Effective mass along ∇z from the ground state's density, in a tetragonal lattice with space group P4bm

In the infinite continuum, H = −∇² + (∇²√ρ)/√ρ has ground state √ρ, where

ρ = 1 − 0.3 C₁ + 0.15 C₂ − 0.3 C₃
C₁ = cos z
C₂ = sin z
C₃ = sin 2x sin y cos z − sin x sin 2y cos z

The coordinates are the phases of the reciprocal basis vectors, in which ∇² = ∂x² + ∂y² + 1.5∂z². For small k along ∇z the lowest band is φ|k|². Bound φ = m/m*, which is also a mean-field condensate's superfluid fraction at this density.

Bounds are rounded outwards (lower ones down, upper ones up). Percentages come from the printed numbers.

For periodic u, the state √ρ exp(iκ(z + u)) has energy κ²J, where J = ⟨ρ|∇(z + u)|²⟩ is a mean over the cell. The best u is exact to order κ², so φ = min J/1.5. Subdividing the cell proves 0.22 ≤ ρ ≤ 1.78, so φ ≥ 0.22. By Cauchy–Schwarz, any conserved current also gives a lower bound. A uniform one gives φ ≥ 1/⟨1/ρ⟩ ≥ 0.90, and straight streamlines (Leggett) the mean of each line's harmonic mean, φ ≥ 0.91. At fixed z, ρ averages to 1 − 0.3 cos z + 0.15 sin z, so the best u(z) gives the harmonic mean of that, φ ≤ 0.943.

Any u has a residual r = ∇·ρ∇(z + u), and correcting it would lower J by exactly ⟨r (−∇·ρ∇)⁻¹ r⟩. Replacing ρ there by its extremes puts the minimum between J − R/0.22 and J − R/1.78, where R = ⟨r (−∇²)⁻¹ r⟩. These 14 waves are needed, with −∇²f = tf:

wave | t | mean square
f₁ = cos z | 1.5 | 1/2
f₂ = sin z | 1.5 | 1/2
f₃ = sin 2x sin y sin z − sin x sin 2y sin z | 6.5 | 1/4
f₄ = sin 2x sin y − sin x sin 2y | 5 | 1/2
f₅ = cos 2z | 6 | 1/2
f₆ = sin 2z | 6 | 1/2
f₇ = cos x cos y sin 2z | 8 | 1/8
f₈ = cos 2x sin 2z + cos 2y sin 2z | 10 | 1/2
f₉ = sin 2x sin y cos 2z − sin x sin 2y cos 2z | 11 | 1/4
f₁₀ = sin 2x sin y sin 2z − sin x sin 2y sin 2z | 11 | 1/4
f₁₁ = cos 3x cos y sin 2z + cos x cos 3y sin 2z | 16 | 1/4
f₁₂ = cos 4x sin 2z + cos 4y sin 2z | 22 | 1/2
f₁₃ = cos 3x cos 3y sin 2z | 24 | 1/8
f₁₄ = cos 4x cos 2y sin 2z + cos 2x cos 4y sin 2z | 26 | 1/4

∇z·∇C₁ = −1.5 f₂, ∇z·∇C₂ = 1.5 f₁ and ∇z·∇C₃ = −1.5 f₃. So u = 0 has r = 0.225 f₁ + 0.45 f₂ + 0.45 f₃ and R = 0.225²×(1/2)/1.5 + 0.45²×(1/2)/1.5 + 0.45²×(1/4)/6.5 ≈ 0.09216, giving 0.720 ≤ φ ≤ 0.966, which gains nothing from below. Next vary u in f₁, f₂ and f₃.

−∇·(C₁∇f₁) = (3/2) f₅
−∇·(C₂∇f₁) = (3/2) f₆
−∇·(C₃∇f₁) = (3/2) f₉
−∇·(C₁∇f₂) = (3/2) f₆
−∇·(C₂∇f₂) = −(3/2) f₅
−∇·(C₃∇f₂) = (3/2) f₁₀
−∇·(C₁∇f₃) = 4 f₁₀
−∇·(C₂∇f₃) = (5/2) f₄ − 4 f₉
−∇·(C₃∇f₃) = (3/4) f₆ − f₇ − (5/8) f₈ + 2 f₁₁ − (11/8) f₁₂ − 3 f₁₃ + (13/8) f₁₄

With coefficients c₁, c₂ and c₃, J = 1.5 − 0.225 c₁ − 0.45 c₂ − 0.225 c₃ + 0.75 c₁² + 0.75 c₂² + 1.625 c₃². Near its minimum, u = 0.15 f₁ + 0.3 f₂ + 0.07 f₃ has J ≈ 1.4078 and
r = −0.005 f₃ − 0.02625 f₄ + 0.135 f₅ + 0.117 f₆ − 0.021 f₇ − 0.013125 f₈ + 0.1095 f₉ + 0.219 f₁₀ + 0.042 f₁₁ − 0.028875 f₁₂ − 0.063 f₁₃ + 0.034125 f₁₄.
Then R ≈ 0.00419 (its largest parts being 36% from f₅, 27% from f₆ and 26% from f₁₀), so 0.925 ≤ φ ≤ 0.937. The best u has the symmetry of ∇z·∇ρ, and all such waves up to a cutoff give:

symmetrized waves in u | J/1.5 ≤ | φ ≥ | φ ≤ | width/(1 − φ) | time
13 with t ≤ 6.5 | 0.9367 | 0.9317 | 0.9361 | 6.8% | 1 ms
30 with t ≤ 14 | 0.93560 | 0.93475 | 0.93549 | 1.1% | 1 ms
72 with t ≤ 26 | 0.93538 | 0.93522 | 0.93537 | 0.23% | 1 ms
160 with t ≤ 46 | 0.935335 | 0.935320 | 0.935333 | 0.020% | 3 ms
354 with t ≤ 80 | 0.93533006 | 0.93532918 | 0.93532995 | 0.0012% | 8 ms

So 1.06914142 ≤ m*/m ≤ 1.06914231. Second order in ρ − 1 gives 1 − 0.09216/1.5, which is provably too high, by about 5.0% of 1 − φ. Along ∇x, φ lies in [0.9905, 0.9906], so that direction is lighter.

Changing the modulation gives:

ρ | second order | certified φ
1 − 0.15 C₁ + 0.075 C₂ − 0.15 C₃ | 0.9846 | [0.9844, 0.9845]
1 + 0.15 C₂ − 0.3 C₃ | 0.9836 | [0.9832, 0.9833]
1 − 0.3 C₁ − 0.3 C₃ | 0.9498 | [0.9474, 0.9475]
1 − 0.3 C₁ + 0.15 C₂ | 0.9438 | [0.9420, 0.9421]